Can He₂H⁴⁺ as a bent triatomic hold together at any size?

Nuclei 1–3, of charges 2, 1, 2, are fixed in the xy plane with R₁₂ = a, R₂₃ = a and an angle of 90° at 2, which the x axis bisects. An electron in ℝ³, at distances r₁, r₂, r₃ from them, has H = −½Δ − 2/r₁ − 1/r₂ − 2/r₃ in atomic units. Does its ground energy E(a), plus the nuclear repulsion, ever fall below He⁺'s −2? If the charges are multiplied by t, below which t* does some size fall under the scaled atom's −2t²?

Bounds are rounded outwards (lower ones down, upper ones up), with coefficients of −1/a² rounded up and sizes after "up to" rounded down. The gap comes from the printed bounds.

The point group C₂v makes the sites within {1,3} equivalent. The repulsion is u/a with u = 4/1 + 4/1.41, which with exact distances is between 6.82 and 6.83. So He₂H⁴⁺ can be bound only where B = a(−2 − E) exceeds u.

Large a. For any vector field F, ‖∇ψ + Fψ‖² ≥ 0 shows that E is above the least value of W = potential + ½div F − ½F². Take F radial, of size Z(1 − r²/(0.5a)²), within 0.5a of each nucleus Z, and zero elsewhere. There the other charges Z′, at distances xa, attract by at most Φ/a + Gr/a², with Φ = Σ Z′/x and G = Σ Z′/(x(x − 0.5)). So W ≥ −Z²/2 − Φ/a − Gr/a² + (Z²r²/2 − 2Zr)/(0.5a)². Minimizing over r leaves −Z²/2 − Φ/a − (2 + 0.25G/Z)²/(0.5a²). Outside, W is harmonic, and it jumps up on leaving a sphere, so it is no lower. With exact distances and Φ and G rounded up, E is above the least of these:
site 1: Φ = 1/1 + 2/1.41 ≈ 2.42 and G = 1/(1×0.5) + 2/(1.41×0.914) ≈ 3.55, giving −2 − 2.42/a − 12/a²;
site 2: Φ = 4/1 ≈ 4 and G = 4/(1×0.5) ≈ 8, giving −0.5 − 4/a − 32/a².

Small a. E rises with a (Lieb–Simon) from the united atom's −12.5, so B ≤ u up to a = 6.82/10.5 ≥ 0.64. Birman–Schwinger floors carry that on. They keep 3 shells of Sturmians a site, and overstate the attraction by giving all later shells the next one's strength, 1/4:
E(0.64) ≥ −6.37 covers a ≤ 6.82/4.37, so up to 1.5.
E(1.5) ≥ −4.15 covers a ≤ 6.82/2.15, so up to 3.1.
E(3.1) ≥ −3.79 covers a ≤ 6.82/1.79, so up to 3.8.
From 3.8 on, the large-a formula gives B ≤ 6.73 ≤ 6.82. So no size of this He₂H⁴⁺ is bound. With 1 and 2 shells the steps only get to 1.6 and 2.7. It takes 3 steps with 3 shells (30 ms) and 3 steps with 4 shells (50 ms).

Charges times t, at size a/t, have t² times the energy and t³ times the repulsion, so t* = sup B/u. (Below it the cluster beats one atom and bare nuclei, though it may still break up in other ways.) The floors below use 15 shells, or where starred Neumann bracketing with a sphere around each nucleus. Between rows E rises, and a²E lies above its chord, being a minimum of functions linear in a. That gives a ceiling on B throughout the stretch from the row before. The last column, from Gaussians, is uncertified.
a | E ≥ | B ≤ | B ≤, throughout | B ≈
0.25 | −9.393 | 1.85 | 2.35 | 1.85
0.5 | −7.133 | 2.57 | 2.57 | 2.57
0.75 | −5.791 | 2.85 | 2.85 | 2.84
1 | −4.919 | 2.92 | 2.93 | 2.92
1.25 | −4.315 | 2.90 | 2.94 | 2.89
1.5 | −3.880 | 2.82 | 2.90 | 2.81
2 | −3.327 | 2.66 | 2.83 | 2.64
2.5 | −3.021 | 2.56 | 2.67 | 2.51
3 | −2.842 | 2.53 | 2.59 | 2.46
4 | −2.645 | 2.58 | 2.70 | 2.42
5 | −2.541 | 2.71 | 2.77 | 2.42
6 | −2.479 | 2.88 | 2.91 | 2.42
7.5 | −2.430 | 3.23 | 3.27 | 2.42
10 | −2.331* | 3.31 | 3.64 | 2.41
Beyond 10, the large-a formula gives B ≤ 3.62. At a = 1 a Sturmian trial function has E ≤ −4.913, so B reaches 2.91. The ceiling 3.64 comes from 7.5 ≤ a ≤ 10, where B is really about 2.41. So 2.91/6.83 ≤ t* ≤ 3.64/6.82, or t* is in [0.426, 0.534], a gap of 25% of the lower end.